Bounds from concavity in the ionic Hubbard model on the two-leg ladder at n = 3/4

Spin-½ electrons move on an infinite one-dimensional lattice with sites A, B, C and D in each cell. Each cell's bonds, with the far end's cell offset in brackets, are of two types:
  α (legs): A–C, B–D, C–A(1), D–B(1), with t = 1
  β (rungs): A–B, C–D, with t = 0.5
Each site has three bonds.

  H = −Σ_bonds t T_ij + Σ_sites [U d_i + ε n_i],

with T_ij = Σ_σ (c†_iσ c_jσ + h.c.), n_i = n_i↑ + n_i↓ and d_i = n_i↑ n_i↓. Here U = 2; ε = −1 on A and D; ε = 1 on B and C. There are n = 3/4 electrons per site, or 3 per cell, and e is the ground-state energy per site. Let x = 1 be the size of ε. What do energy bounds at other values of x prove about w = ⟨∂H/∂x⟩ per site, in any ground state at x = 1?

Bounds on e and w are rounded outwards (lower ones down, upper ones up). Gaps come from the printed numbers.

Here w = −0.5⟨n_i on A and D⟩ + 0.5⟨n_i on B and C⟩, averaged over equivalent terms. The ground state at x = 1 is a trial state at any other x, so e(x) ≤ e(1) + (x − 1)w. A lower bound at a larger x therefore limits w from below, and one at a smaller x from above.

Lower bounds come from Anderson's argument. In a symmetry-averaged state equivalent terms have equal means, so one cell of H − μ Σ n_i has the same mean as any cluster operator h with the same total coefficient for each type of term. That mean is at least the lowest level of h over all particle numbers. The equivalent sites are A ~ D and B ~ C. The coefficients are optimized on the sites A0 C0 D0 A1, and then on A0 B0 C0 D0 A1 B1 C1 D1, there with T_ij and S_i·S_j allowed on further pairs (S_i the spin at i), in 7 s a point. Sites are named by position, so B1 is site B of cell 1. Upper bounds are from matrix-product states of bond dimension up to 56. The gap between the two is given relative to the energy that the upper bound gains over uncorrelated sites, filled at random so as to minimize just the on-site terms.

At x = 1, with sites numbered from 1 as listed, the coefficients on four sites, at μ = −0.29, round to
  h = −4(T_12 + T_24)/2 − T_23 + 3.91(d_1 + d_4)/2 + 0.09 d_3 + 4 d_2 − 1.39(n_1 + n_4)/2 − 0.03 n_3 + 2.58 n_2.
With 0, 1, 2, … electrons the lowest levels are about 0.00, −2.43, −4.32, −4.377, −4.373, −4.17, −3.13, 2.41, 10.32. The proved minimum gives e ≥ [−4.3767 − 0.29 × 3]/4 ≥ −1.312. A separate certificate, not shown, has less rounded coefficients, and its own minimum over all particle numbers gives −1.311.

At x = 2, the coefficients on four sites, at μ = −1, round to
  h = −4(T_12 + T_24)/2 − T_23 + 3.81(d_1 + d_4)/2 + 0.19 d_3 + 4 d_2 − 1.93(n_1 + n_4)/2 − 0.07 n_3 + 6 n_2.
The levels are about 0.00, −2.03, −3.59, −3.731, −3.731, −3.48, −2.66, 5.10, 16.00. The proved minimum gives e ≥ [−3.7308 − 1 × 3]/4 ≥ −1.683.

The table's other lower bounds, including all those on 8 sites, come from separate certificates that are not shown. Unless stated otherwise, what follows uses the better lower bound in each row.
x | lower bound, 4 sites | lower bound, 8 sites | upper bound | uncorrelated sites | gap
0 | −1.247 | −1.101 | – | – | –
0.25 | −1.228 | −1.106 | – | – | –
0.5 | −1.234 | −1.127 | −1.015 | −0.125 | 13%
0.75 | −1.262 | −1.168 | – | – | –
1 | −1.311 | −1.227 | −1.138 | −0.250 | 10%
1.5 | −1.467 | −1.396 | – | – | –
2 | −1.683 | −1.620 | −1.564 | −1.000 | 9.9%
3 | −2.215 | −2.178 | – | – | –
4 | −2.840 | −2.819 | – | – | –

The chords from x = 1 are:
  to 0: w ≤ (−1.138 + 1.101) ≤ −0.037
  to 0.25: w ≤ (−1.138 + 1.106)/0.75 ≤ −0.042
  to 0.5: w ≤ (−1.138 + 1.127)/0.5 ≤ −0.022
  to 0.75: w ≤ (−1.138 + 1.168)/0.25 ≤ 0.120
  to 1.5: w ≥ (−1.396 + 1.138)/0.5 ≥ −0.516
  to 2: w ≥ (−1.620 + 1.138) ≥ −0.482
  to 3: w ≥ (−2.178 + 1.138)/2 ≥ −0.520
  to 4: w ≥ (−2.819 + 1.138)/3 ≥ −0.561
So −0.482 ≤ w ≤ −0.042, from x = 2 and 0.25. The trial state has −0.317 (uncertified). With four sites the range is −0.539 to 0.109. The short chord to 1.5 is not the best, and over so small a step the gap 0.089 amounts to 0.18 in w.

At x = 0.5 the best chords go to 1.5 and 0: w ≥ (−1.396 + 1.015) ≥ −0.381 and w ≤ (−1.015 + 1.101)/0.5 ≤ 0.172, against −0.170 in the trial state.
At x = 2 the best chords go to 3 and 1: w ≥ (−2.178 + 1.564) ≥ −0.614 and w ≤ (−1.564 + 1.227) ≤ −0.337, against −0.519 in the trial state.
These two ranges overlap, so they do not prove that w changes at all. Concavity also fills in the table: e(1.25) is at least the average of −1.227 and −1.396, so at least −1.312, and at most −1.138 + 0.25 × (−0.042) ≤ −1.148.